The mixture A₅B₅ in a one-dimensional trap, with Gaussian forces

Five bosons A of mass 1 and five bosons B of mass 1 move in ℝ, each with p²/2m + ½mx² (ħ = ω = 1). A pair at distance r has V = 0.2 exp(−r²/4) for AA, V = −0.2 exp(−r²/4) for AB and V = −0.4 exp(−r²/4) for BB. E is the ground-state energy.

Bounds, including those on the pairs' levels, are rounded outwards (lower ones down, upper ones up). The gap and percentages come from the printed numbers.

The total mass is 5 + 5 = 10. Post's identity makes H − 1/2 a sum of pair terms ½wp² + ½kr² + V, with k = mm′/10 and w = (m + m′)²/(10mm′). Bazley's projection certifies their levels.
pair | number | k | w | √(wk) | first order | level ≥
AA | 10 | 1/10 | 2/5 | 0.2000 | 0.1000 + 0.1633 | 0.2586
AB | 25 | 1/10 | 2/5 | 0.2000 | 0.1000 − 0.1633 | −0.0667
BB | 10 | 1/10 | 2/5 | 0.2000 | 0.1000 − 0.3266 | −0.2383
So E ≥ 0.5 + 10 × 0.2586 − 25 × 0.0667 − 10 × 0.2383 = −0.9645.

The internal kinetic energy of A₅ and B₅ can be reshared, since any normalized mix of pᵢ − P/N, pⱼ − P′/N′ and two species' relative momentum is conjugate to r, with P and P′ their total momenta. A share s from N bosons of total mass M gives like pairs w = 4s/M, and n unlike pairs √w = Σ√(s(N − 1)²/Mn) + √((M + M′)²/10MM′n). A gives 0.22 (was 1/2) to AA and 0.78 (was 1/2) to AB; B gives 0.41 (was 1/2) to AB and 0.59 (was 1/2) to BB (0.27 s to optimize).
pair | w, rounded down | √(wk) | first order | level ≥
AA | 0.22 × 4/5 ≥ 0.17600 | 0.13266 | 0.0663 + 0.1733 | 0.2349
AB | [√(0.78 × 16/125) + √(0.41 × 16/125) + √(2/125)]² ≥ 0.45098 | 0.2124 | 0.1062 − 0.1616 | −0.0589
BB | 0.59 × 4/5 ≥ 0.47200 | 0.21726 | 0.1086 − 0.3220 | −0.2253
Now E ≥ 0.5 + 10 × 0.2349 − 25 × 0.0589 − 10 × 0.2253 = −0.8765.

From above take exp(−½Σar²), with a = 0.076 for AA, 0.13 for AB and 0.15 for BB. A pair has ⟨r²⟩ = (1/2)R and ⟨exp(−r²/4)⟩ = (1 + R/4)^(−1/2), where R is its resistance in a network of conductances a. Modes within A have stiffness 5 × 0.076 + 5 × 0.13 = 1.03 and within B have stiffness 5 × 0.13 + 5 × 0.15 = 1.4. Energies are rounded up.
pair | R | (1/4)a(1/m + 1/m′) | (1/4)kR | ⟨V⟩ | all such pairs
AA | 2/1.03 ≈ 1.94175 | 0.038000 | 0.048544 | 0.164098 | 2.506420
AB | (4/5)/1.03 + (4/5)/1.4 + 1/3.250 ≈ 1.65582 | 0.065000 | 0.041396 | −0.168194 | −1.544950
BB | 2/1.4 ≈ 1.42857 | 0.075000 | 0.035715 | −0.343358 | −2.326430
With the centre of mass, E ≤ −0.8649.

So −0.8765 ≤ E ≤ −0.8649. The gap 0.0116 is 0.13% of the trial state's Σ|⟨V⟩| = 9.28, and resharing closed 88% of Post's. Gaussians of the unrounded widths overshoot the reshared levels by totals of 0.0040 for AA, 0.0048 for AB and 0.0026 for BB, leaving 0.0002 for the trial state's extra kinetic energy and rounding. Attraction wins, as E is below the free 5. Without the trap this state has internal energy −3.242 or less, so some of the atoms bind by themselves.

Changing only AB gives:
V for AB | A's share to AB | Post | reshared | upper
0.2 exp(−r²/4) | 0.48 | 7.168 | 7.300 | 7.318
−0.1 exp(−r²/4) | 0.73 | 1.138 | 1.211 | 1.221
−0.4 exp(−r²/4) | 0.84 | −5.255 | −5.111 | −5.097